Weighted clusters for the spin-1/2 Heisenberg model in a field on the J₁–J₂ Lieb lattice, J = (1, 0.5), h = 0.6

Spins 1/2 sit on the infinite J₁–J₂ Lieb lattice. Its 2D cell has three sites (A1, A2, B), and B(0,1) is B shifted by (0,1) cells. Each cell's eight bonds form two symmetry classes:
class 1, J₁ = 1: A1–B, A1–B(0,1), A2–B, A2–B(1,0) (first neighbours, making a connected net)
class 2, J₂ = 0.5: A1–A2, A1–A2(−1,0), A1–A2(0,1), A1–A2(−1,1) (second neighbours, making a connected net)
H = Σ J Sᵢ·Sⱼ − h Σ Sᶻᵢ counts each bond once, with h = 0.6 and ħ = 1. Bound the ground-state energy per site, e.

Bounds are rounded outwards (lower ones down, upper ones up). Unless stated otherwise, gaps and percentages come from the printed numbers.

Let c₁, c₂ be the means of ⟨S·S⟩ over each class and m(A), m(B) those of ⟨Sᶻ⟩ over each letter's sites. Then e = (4/3)c₁ + (2/3)c₂ − 0.4 m(A) − 0.2 m(B). Let each bond take the field 0.15 |J| from an A site and 0.15 |J| from a B site. One bond splits by its total Sᶻ, with levels −0.75, 0.25, 0.1, 0.4 in class 1; −0.375, 0.125, 0.05, 0.2 in class 2. Term by term, e ≥ −(4/3) × 0.75 − (4/3) × 0.375 = −1.5000.

Any state bounds e from above. These repeat a unit along the given cell vectors, perhaps with commuting or disjoint gates on top, so that interval arithmetic can evaluate them on the infinite lattice.
optimized unit | repeated by | e ≤
three unentangled spins | (1,0) (0,1) | −0.28 + 10⁻⁶
three spins with 8 commuting gates exp(−iθSᶻSᶻ), one a bond, in local axes | (1,0) (0,1) | −0.4185
one 16-site and one 8-site cluster | (2,2) (2,−2) | −0.4102
one 16-site and one 8-site cluster joined by four 4-site gates | (2,2) (2,−2) | −0.4386

For Anderson's cluster bound, spread one cell's total couplings, 4 for c₁, 2 for c₂, −1.2 for m(A) and −0.6 for m(B), over the matching terms in a cluster, to make an operator W. Averaged over its symmetry copies, ⟨W⟩ = 3e in the ground state, so e ≥ λ/3 for its lowest eigenvalue λ. The weights can be tuned, and other terms added with weights that cancel over equivalent places, since neither changes that average. These are six of 49 clusters tried with tuned weights, each the best trade-off of bound and simplicity in its size range, except V, picked as a weaker contrast:
I, B with its four neighbours: B, A1, A2, A1(0,−1), A2(−1,0)
II, A1 with its six neighbours: A1, B, B(0,1), A2, A2(−1,0), A2(0,1), A2(−1,1)
III, A1 with its six neighbours and two further sites: A1, B, B(0,1), A1(0,1), A1(0,−1), A2, A2(−1,0), A2(0,1), A2(−1,1)
IV, a triangle with six of its eight neighbours and three further sites: A1, A2, B, A1(1,0), A2(0,1), B(1,1), A1(0,−1), A2(−1,0), B(1,0), B(0,1), A1(1,1), A2(1,1)
V, a class-2 square with four of its 13 neighbours and four further sites: A1, A2, A1(0,−1), A2(−1,0), B(1,0), B(−1,0), B(0,1), B(0,−1), A1(0,1), A2(1,0), A1(0,−2), A2(−2,0)
VI, a triangle with its eight neighbours and three further sites: A1, A2, B, A1(1,0), A2(0,1), B(1,1), A1(0,−1), A2(−1,0), B(1,0), B(0,1), A1(1,−1), A2(−1,1), A1(0,1), A2(1,0)

The table has certified lower bounds on e, with the number of free weights in brackets. The gap is from a row's best bound to the best trial state's energy, relative to that energy's magnitude, 0.4386.
cluster | sites | bonds by class | equal weights | tuned weights | added pair terms | added three-site terms | gap | seconds
I | 5 | 4+4 | −0.5381 | none free | none free | none free | 23% | <0.1
II | 7 | 6+4 | −0.6308 | −0.5079 (2) | −0.5078 (4) | −0.4998 (5) | 14% | 1
III | 9 | 8+8 | −0.5072 | −0.4822 (5) | −0.4775 (13) | −0.4726 (29) | 7.8% | 3
IV | 12 | 12+10 | −0.5272 | −0.4774 (7) | −0.4732 (23) | −0.4673 (82) | 6.5% | 17
V | 12 | 8+4 | −0.9036 | −0.8467 (2) | −0.8378 (6) | −0.8365 (8) | 91% | 4
VI | 14 | 14+13 | −0.5004 | −0.4666 (19) | −0.4638 (89) | not run | 5.7% | 46
On VI, tuned weights close 55% of the gap from −0.5004 and added pair terms 4.5%. The 9 sites of III beat the 12 of V by 0.3639.

Number the sites of IV from 1 to 12. Each row's terms share its weight evenly.
for | terms | equal weight | mean in a ground state of that W | tuned weight
c₁ | 1–3, 2–3, 4–6, 5–6 | 4/3 | −0.162 | 1.909
c₁ | 1–10, 2–9, 4–9, 5–10 | 4/3 | −0.432 | 1.085
c₁ | 3–7, 3–8, 6–11, 6–12 | 4/3 | −0.357 | 1.006
c₂ | 1–2, 4–5 | 0.4 | −0.225 | 0.554
c₂ | 1–5, 2–4 | 0.4 | 0.154 | 0.775
c₂ | 1–8, 2–7, 4–12, 5–11 | 0.8 | −0.161 | 0.65
c₂ | 7–8, 11–12 | 0.4 | −0.015 | 0.021
m(A) | 1, 2, 4, 5 | −0.6 | 0.091 | −1.047
m(A) | 7, 8, 11, 12 | −0.6 | 0.248 | −0.153
m(B) | 3, 6 | −0.3 | −0.162 | −0.443
m(B) | 9, 10 | −0.3 | −0.016 | −0.157
Equal weights let c₁ be −0.432 on 1–10 but −0.162 on the equivalent 1–3. Tuning gives these two terms the weights 0.27 and 0.48, and both means become −0.268 in a mixture of the tuned W's lowest states. For total Sᶻ = −1, 0, 1, 2, 3, W's lowest levels are −1.3689, −1.4287, −1.4323, −1.4321, −1.3662, and no other sector goes below the least of them. With these rounded weights, interval Cholesky factorization proves W ≥ −1.4323, so e ≥ −0.4775. The table's −0.4774 comes from a separate certificate, with the weights tuned to seven decimals.

That optimum still tells apart operators that the lattice makes equivalent. Added terms equalize the sets (a), (b) and (c) in turn, each the best of up to four tried, using six of the 16 further free weights.
set | added terms | mean just before its turn | weight
(a) | Sᶻ₁Sᶻ₂, Sᶻ₄Sᶻ₅ | −0.035 | −0.08
(a) | Sᶻ₁Sᶻ₅, Sᶻ₂Sᶻ₄ | −0.023 | 0.35
(a) | Sᶻ₁Sᶻ₈, Sᶻ₄Sᶻ₁₂, Sᶻ₂Sᶻ₇, Sᶻ₅Sᶻ₁₁ | −0.047 | −0.26
(a) | Sᶻ₇Sᶻ₈, Sᶻ₁₁Sᶻ₁₂ | −0.071 | −0.01
(b) | SˣSˣ + SʸSʸ on 3–6 | −0.024 | 0.04
(b) | SˣSˣ + SʸSʸ on 9–10 | −0.144 | −0.04
(c) | Sᶻ₁Sᶻ₆, Sᶻ₂Sᶻ₆, Sᶻ₃Sᶻ₄, Sᶻ₃Sᶻ₅ | −0.009 | 0.1
(c) | Sᶻ₁Sᶻ₉, Sᶻ₂Sᶻ₁₀, Sᶻ₄Sᶻ₁₀, Sᶻ₅Sᶻ₉ | −0.023 | 0.02
(c) | Sᶻ₇Sᶻ₉, Sᶻ₈Sᶻ₁₀, Sᶻ₁₀Sᶻ₁₁, Sᶻ₉Sᶻ₁₂ | −0.039 | −0.12
The eleven earlier weights are now 1.92, 0.96, 1.12, 0.57, 0.6, 0.76, 0.07, −1.07, −0.13, −0.48, −0.12. With this rounding, W ≥ −1.4237, so e ≥ −0.4746, a gain of 0.0029. With unrounded weights, the three steps bring 46%, 33% and 21% of the gain. The table's −0.4732 comes from a separate certificate, with all 23 free weights tuned to seven decimals.

The best lower bound is the table's entry for VI with added pair terms, whose certificate isn't printed. So −0.4638 ≤ e ≤ −0.4386, which is 0.1586 to 0.1838 below the unentangled state's −0.28. Diagonalizing 12 sites with periods (2,0) (0,2) gives an uncertified −0.4562.
uncertified mean | optimum of cluster VI | best trial state | difference × coefficient in e
c₁ | −0.2843 | −0.3224 | −0.0508
c₂ | −0.0372 | 0.1046 | 0.0945
m(A) | 0.2081 | 0.3318 | −0.0495
m(B) | −0.1171 | −0.2707 | 0.0307
The last column adds up to 0.0249, which differs from cluster VI's gap of 0.0252 owing to rounding.

Retuning cluster IV, without added terms, at other values of h gives these bounds, beside its uncertified means:
h | e ≥ | c₁ | c₂ | m(A) | m(B)
0 | −0.4487 | −0.26 | −0.15 | 0.00 | 0.00
0.2 | −0.4516 | −0.26 | −0.14 | 0.06 | −0.02
0.4 | −0.4619 | −0.27 | −0.12 | 0.13 | −0.05
0.8 | −0.4998 | −0.30 | 0.02 | 0.26 | −0.10
1 | −0.5314 | −0.31 | 0.07 | 0.30 | −0.11
1.4 | −0.5980 | −0.31 | 0.07 | 0.30 | −0.11
Used as a trial state at another h, the original ground state has energy e + (−(2/3)m(A) − (1/3)m(B))(h − 0.6), which can't be below that row's bound. Since e ≤ −0.4386, h = 1.4 gives (2/3)m(A) + (1/3)m(B) ≤ (−0.5980 + 0.4386)/(−0.8) ≤ 0.200 and h = 0 gives (2/3)m(A) + (1/3)m(B) ≥ (−0.4487 + 0.4386)/0.6 ≥ −0.017.